Lower bounds from spin-reflection positivity for an open chain of 7 sites in the attractive Hubbard model

The seven sites have one orbital each, and the six bonds are 1–2–…–7. The Hamiltonian is H = −t Σ hᵢⱼ + U Σ nᵢ↑nᵢ↓, where hᵢⱼ = Σσ (c†ᵢσ cⱼσ + h.c.) hops along a bond. Here t = 1 and U = −4, so energies are in units of t.

E(N) is the lowest energy of this finite lattice model with N electrons. We certify E(4) and its even neighbours.

Bounds are rounded outwards (lower ones down, upper ones up), unless marked ≈. Differences and percentages come from the printed numbers.

Every multiplet of 4 electrons has a state with two of each spin. Its amplitudes form a 21×21 matrix W, indexed by the up and down occupations a and b. H acts as L(W) = TW + WT + D∘W, where T is the one-body operator for two spinless fermions, ∘ multiplies entries and D(a, b) = −4a·b. So D is minus a Gram matrix.

Replacing a Hermitian W by |W| can't raise that term and changes no other, so some lowest state has W₀ ⪰ 0 (Lieb). If W ≻ 0 and L(W) ⪰ eW, then E(4) tr(W₀W) = tr(W₀L(W)) ≥ e tr(W₀W). This matrix form of Barta's bound needs only 21×21 factorizations for 441 amplitudes. The one-electron levels are ±1.848, ±1.414, ±0.765 and 0. W = 1 has L(W) = 2T − 8, so the lowest two give e ≈ 2×(−3.262) − 8 = −14.524. The best determinant found gives −10.02429 and a converged Lanczos vector −10.86164. Errors below are measured from the latter, as shares of the correlation energy between the two, 0.83735.

The matrix exp(−βT) is a number-projected BCS state, and multiplying its entries by exp(−gD), a Gutzwiller factor, keeps it positive. With tr W² = 1 and δ = 10⁻⁷ added to the diagonal, the largest e and the Rayleigh quotient bracket E(4) (a dash is below −100):

β | g = 0 | g = 0.05 | g = 0.1 | g = 0.2 | g = 0.3
0.3 | [−11.85, −10.21] | [−12.2, −10.00] | [−12.5, −9.7] | [−13.1, −9.3] | [−13.5, −8.9]
0.5 | [−16.2, −10.51] | [−11.34, −10.49] | [−11.69, −10.35] | [−12.4, −9.89] | [−13.0, −9.4]
0.7 | [−32, −10.39] | [−15.9, −10.59] | [−11.21, −10.61] | [−11.87, −10.28] | [−12.5, −9.7]
1.5 | [–, −9.6] | [−34, −10.20] | [−17.2, −10.57] | [−11.9, −10.74] | [−11.77, −10.38]
3 | [–, −9.2] | [−40, −9.8] | [−23, −10.26] | [−15.6, −10.66] | [−13.4, −10.48]
10 | [–, −9.0] | [−49, −9.6] | [−30, −10.08] | [−20.1, −10.54] | [−16.9, −10.43]

The best lower bound here, at β = 0.7 and g = 0.1, errs by 42%, and the best upper bound, at β = 1.5 and g = 0.2, by 15%. Lanczos vectors grown from W = 1 needn't be positive, so δ is tuned for their lower bounds.

steps | least eigenvalue of W | δ | E(4) ≥ | error | E(4) ≤ | error
4 | 0.02 | 0.1 | −11.46 | 71% | −10.633 | 27%
8 | −0.003 | 0.03 | −11.30 | 52% | −10.848 | 1.6%
12 | 0.004 | 0.003 | −11.05 | 22% | −10.86111 | 0.063%
16 | 0.003 | 0.001 | −10.878 | 2.0% | −10.86162 | 0.0024%

After 49 Lanczos steps, W's eigenvalues begin 0.796, 0.362, 0.295, 0.194 and 0.162. With δ = 10⁻⁷ it proves −10.86165 ≤ E(4) ≤ −10.86164, in 0.01 s. Other sectors go the same way.

N | size of W | free electrons | E(N) ≥ | E(N) ≤ | E(N) − E(N − 2)
2 | 7 | −3.696 | −5.5784 | −5.5783 | –
4 | 21 | −6.524 | −10.8617 | −10.8616 | [−5.2834, −5.2832]
6 | 35 | −8.054 | −15.5834 | −15.5833 | [−4.7218, −4.7216]
8 | 35 | −8.054 | −19.5834 | −19.5833 | [−4.0001, −3.9999]

So at N = 4 the next pair costs 0.5614 to 0.5618 more than the last, against 1.298 for free electrons.